Testing whether energies add for a linear rotor in an axial field

A linear rotor has H = L² + V with V = −4 cos²θ + 2 cos⁴θ, in units of its rotational constant. E₀ is its lowest energy. The ground state has no node, so work among functions of θ alone. Here ∇²ψ = ψ″ + ψ′ cot θ, with weight sin θ. With c = cos θ ∈ [−1, 1], V = 2c⁴ − 4c². Let e₁ and e₂ be the corresponding energies with V replaced by V₁ = −4c² and by V₂ = 2c⁴. Prove or refute the claim E₀ ≥ e₁ + e₂.

Bounds are rounded outwards (lower ones down, upper ones up). Percentages and bounds on e₁ + e₂ come from the rounded numbers as printed.

Adding the two Hamiltonians counts the kinetic energy twice, so the claim is not automatic. For real W(θ), integrating ‖ψ′ + Wψ‖² by parts gives H = A†A + U, with A = d/dθ + W and U = V + div W − W², where div W = W′ + W cot θ. As A†A ≥ 0, H ≥ inf U, and a number lies under U if the difference can be written with no negative term.

For V₁. Take ψ = 1 + c², so that ψ′ = −2c sin θ. Averaging over the normalized measure, ⟨cⁿ⁺²⟩/⟨cⁿ⟩ = (n + 1)/(n + 3) and odd moments vanish, so ⟨c²⟩ = 1/3, ⟨c⁴⟩ = 1/5 and ⟨c⁶⟩ = 1/7. Then
  norm = ⟨c⁴ + 2c² + 1⟩ = 1/5 + 2/3 + 1 = 28/15
  kinetic = ⟨−4c⁴ + 4c²⟩ = −4/5 + 4/3 = 8/15
  potential = ⟨−4c⁶ − 8c⁴ − 4c²⟩ = −4/7 − 8/5 − 4/3 = −368/105
and e₁ ≤ (8/15 − 368/105)/(28/15) = −78/49 < −1.59.

For V₂. Take ψ = 1 − c²/4, so that ψ′ = (c/2) sin θ. Averaging over the normalized measure, ⟨cⁿ⁺²⟩/⟨cⁿ⟩ = (n + 1)/(n + 3) and odd moments vanish, so ⟨c²⟩ = 1/3, ⟨c⁴⟩ = 1/5, ⟨c⁶⟩ = 1/7 and ⟨c⁸⟩ = 1/9. Then
  norm = ⟨c⁴/16 − c²/2 + 1⟩ = 1/80 − 1/6 + 1 = 203/240
  kinetic = ⟨−c⁴/4 + c²/4⟩ = −1/20 + 1/12 = 1/30
  potential = ⟨c⁸/8 − c⁶ + 2c⁴⟩ = 1/72 − 1/7 + 2/5 = 683/2520
and e₂ ≤ (1/30 + 683/2520)/(203/240) = 1534/4263 < 0.36.

For V. With W = (bc³ + ac) sin θ, U = b²c⁸ + (2ab − b²)c⁶ + (a² − 2ab + 5b + 2)c⁴ + (−a² + 3a − 3b − 4)c² − a, and inf U is largest near a = 0.979 and b = −0.498. For W = (c − c³/2) sin θ,
  div W = −5c⁴/2 + 9c²/2 − 1 and W² = −c⁸/4 + 5c⁶/4 − 2c⁴ + c²
  U = c⁸/4 − 5c⁶/4 + 3c⁴/2 − c²/2 − 1
  U + 17/16 = c⁸/4 − 5c⁶/4 + 3c⁴/2 − c²/2 + 1/16 = (c² − 1/4)²[(1 − c²)(7/8 − c²/4) + 3/64] + c²/32 + 5/1024 ≥ 0
so E₀ ≥ −17/16 > −1.07.

So e₁ + e₂ ≤ −1.23 < −1.07 ≤ E₀, and the claim is true here. Numerically (uncertified) e₁ ≈ −1.594, e₂ ≈ 0.359 and E₀ ≈ −1.014, so the sum is off by 22% of the zero-point energy (0.986).